Temple's bound by hand for the lowest S level of charges −2, −1, +5 with masses 1, 1, 20

Particles 1, 2 and 3 have charges −2, −1, +5 and masses 1, 1, 20, and move in continuous space. With ħ = 1,
H = p₁²/2 + p₂²/2 + p₃²/40 − 10/r₁ − 5/r₂ + 2/r₁₂,
where r₁ and r₂ are measured from particle 3 and p₃ = −p₁ − p₂.
The S sector has L = 0 and even parity. Its continuum starts at E∞ = −47.61904761…, the 1s energy of the pair (1, 3), whose reduced mass is about 0.9524. Enclose its lowest level E₁ with a single exponential, relative to the binding energy B = E∞ − E₁.

Bounds are rounded outwards (lower ones down, upper ones up). Gaps and the final percentages come from the printed numbers.

Removing the recoil. Particle 3's kinetic energy and a share of particle 1's attraction form a hydrogenic problem, so p₃²/40 − 0.476/r₁ ≥ −20 × 0.476²/2. That leaves an atom with a fixed centre:
H ≥ H′ = p₁²/2 + p₂²/2 − 9.524/r₁ − 5/r₂ + 2/r₁₂ − 2.26576

The next level. Removing the positive term 2/r₁₂ lowers the first levels to −60.119… (1s1s), −50.744… (1s2s) and −49.007… (1s3s). On 1s1s and 1s2s, r₁₂ has the matrix D ≈ [0.34645, −0.10315; −0.10315, 1.2128], and by Cauchy–Schwarz 1/r₁₂ is at least the operator that is D⁻¹ on them and 0 elsewhere (Bazley's projection). Adding 2D⁻¹ to their energies gives [−54.196, 0.504; 0.504, −49.052], with eigenvalues −54.245 and −49.003. 1s3s and the higher states stay put, so, rounding down, E₂ ≥ −49.01. With no level in between, (H − E₁)(H + 49.01) ≥ 0, which is Temple's E₁ ≥ ⟨H⟩ − σ²/(−49.01 − ⟨H⟩) for a state with ⟨H⟩ < −49.01 and variance σ².

An uncorrelated function. Take φ = exp(−9.4r₁ − 3.6r₂), with θᵢ the angle at particle i:
Hφ/φ = −53.193 − 0.13/r₁ − 1.22/r₂ + 2/r₁₂ − 1.692 cos θ₃.
Here ⟨1/r₁⟩ = 9.4, ⟨1/r₂⟩ = 3.6, ⟨1/r₁₂⟩ ≈ 3.1243 and ⟨cos θ₃⟩ = 0, so ⟨H⟩ ≈ −53.19300 − 1.22200 − 4.39200 + 6.24860 = −52.5584, which rounds up to −52.558. Also ⟨1/r₁₂²⟩ ≈ 17.328, ⟨1/r₁²⟩ = 176.72, ⟨1/(r₁r₁₂)⟩ ≈ 31.245, ⟨1/r₂²⟩ = 25.92, ⟨1/(r₂r₁₂)⟩ ≈ 16.147, ⟨cos² θ₃⟩ = 1/3 and ⟨cos θ₃/r₁₂⟩ ≈ 0.52123. The covariances of 1/r₁, 1/r₂, 1/r₁₂ and cos θ₃ are
[88.36, 0, 1.877, 0; 0, 12.96, 4.900, 0; 1.877, 4.900, 7.567, 0.5212; 0, 0, 0.5212, 0.3333].
Weighted by the coefficients in Hφ/φ, the diagonal gives 1.49 + 19.29 + 30.27 + 0.95 and the cross terms −28.42, so σ² ≈ 23.6. Subtracting 23.6/3.548 gives −59.21 ≤ E₁ ≤ −52.558.

A correlated function. Take φ = exp(−9.6r₁ − 4.2r₂ + 0.4r₁₂):
Hφ/φ = −57.805 + 0.08/r₁ − 0.59/r₂ + 1.2/r₁₂ + 3.84 cos θ₁ + 1.68 cos θ₂ − 2.016 cos θ₃.
Here ⟨1/r₁⟩ ≈ 9.4493, ⟨1/r₂⟩ ≈ 3.8556, ⟨1/r₁₂⟩ ≈ 3.2164, ⟨cos θ₁⟩ = 4893/12989, ⟨cos θ₂⟩ = 11184/12989 and ⟨cos θ₃⟩ = −466/12989, so ⟨H⟩ ≈ −57.8050 + 0.7559 − 2.2748 + 3.8597 + 1.4465 + 1.4465 + 0.0723 = −52.4989, which rounds up to −52.49. The covariances of 1/r₁, 1/r₂, 1/r₁₂, cos θ₁, cos θ₂ and cos θ₃ are
[90.13, −0.2184, 2.293, −1.056, 0.5460, 0.1006; −0.2184, 15.25, 5.242, 0.5460, −0.4819, 0.02008; 2.293, 5.242, 7.748, −0.1353, −0.3092, 0.5460; −1.056, 0.5460, −0.1353, 0.2876, −0.03221, −0.2515; 0.5460, −0.4819, −0.3092, −0.03221, 0.06727, −0.05020; 0.1006, 0.02008, 0.5460, −0.2515, −0.05020, 0.3306].
Weighted by the coefficients in Hφ/φ, the diagonal gives 0.577 + 5.309 + 11.157 + 4.241 + 0.190 + 1.344 and the cross terms −10.284, so σ² ≈ 12.53. Subtracting 12.53/3.48 gives −56.10 ≤ E₁ ≤ −52.49.

For scale, a separate calculation with 91 Hylleraas terms gives −52.66472 ≤ E₁ ≤ −52.66436, whose upper end gives B ≈ 5.05. These are several choices of exp(−αr₁ − βr₂ + γr₁₂), some tuned on a coarse grid:
choice | α, β, γ | E₁ ≤ | σ² | E₁ ≥ | gap/B
hydrogenic | 9.5238…, 4.7619…, 0 | −51.76 | 40.2 | −66.4 | 2.9
tuned for ⟨H⟩ at γ = 0 | 9.4, 3.4, 0 | −52.574 | 23.68 | −59.22 | 1.3
tuned for Temple at γ = 0 | 9.4, 3.6, 0 | −52.558 | 23.6 | −59.21 | 1.3
tuned for ⟨H⟩ | 9.4, 3.6, 0.2 | −52.59 | 16.64 | −57.24 | 0.92
tuned for Temple | 9.6, 4.2, 0.4 | −52.49 | 12.53 | −56.10 | 0.71
exact cusps | 9.5238…, 4.7619…, 1 | −52.13 | 36.53 | −63.84 | 2.3

One more term, ψ = (1 + t f) exp(−9.6r₁ − 4.2r₂ + 0.4r₁₂), with t chosen for the lower bound:
f | t | E₁ ≤ | σ² | E₁ ≥ | gap/B
r₁₂² | −0.19 | −52.44 | 10.9 | −55.62 | 0.63
r₁r₂ cos θ₃ | 0.7 | −52.54 | 8.42 | −54.93 | 0.47
r₁ | 0.081 | −52.50 | 11.9 | −55.91 | 0.68
r₂² | 1.2 | −52.51 | 10.24 | −55.44 | 0.58
The table leaves out f = r₁₂, (r₁ − r₂)², r₁r₂, r₂ and (r₁₂ − r₂), each of which removes under 3% of the lower bound's error. For f = r₁r₂ cos θ₃, in Lehmann's form, E₁ ≥ −49.01 + ‖(H + 49.01)ψ‖²/⟨ψ|H + 49.01|ψ⟩ ≈ −49.01 − (24.70 − 10.90t + 7.713t²)/(3.489 + 0.1320t − 0.1159t²), which at t = 0.7 is at least −54.93.

Measured from −52.66436, that function's upper bound is 2.5% of B higher and its lower bound 45% lower, against 150% without repulsion. Bazley's small matrix itself gives E₁ ≥ −54.25, which is 31% lower, and so beats every Temple bound from these one- and two-term functions.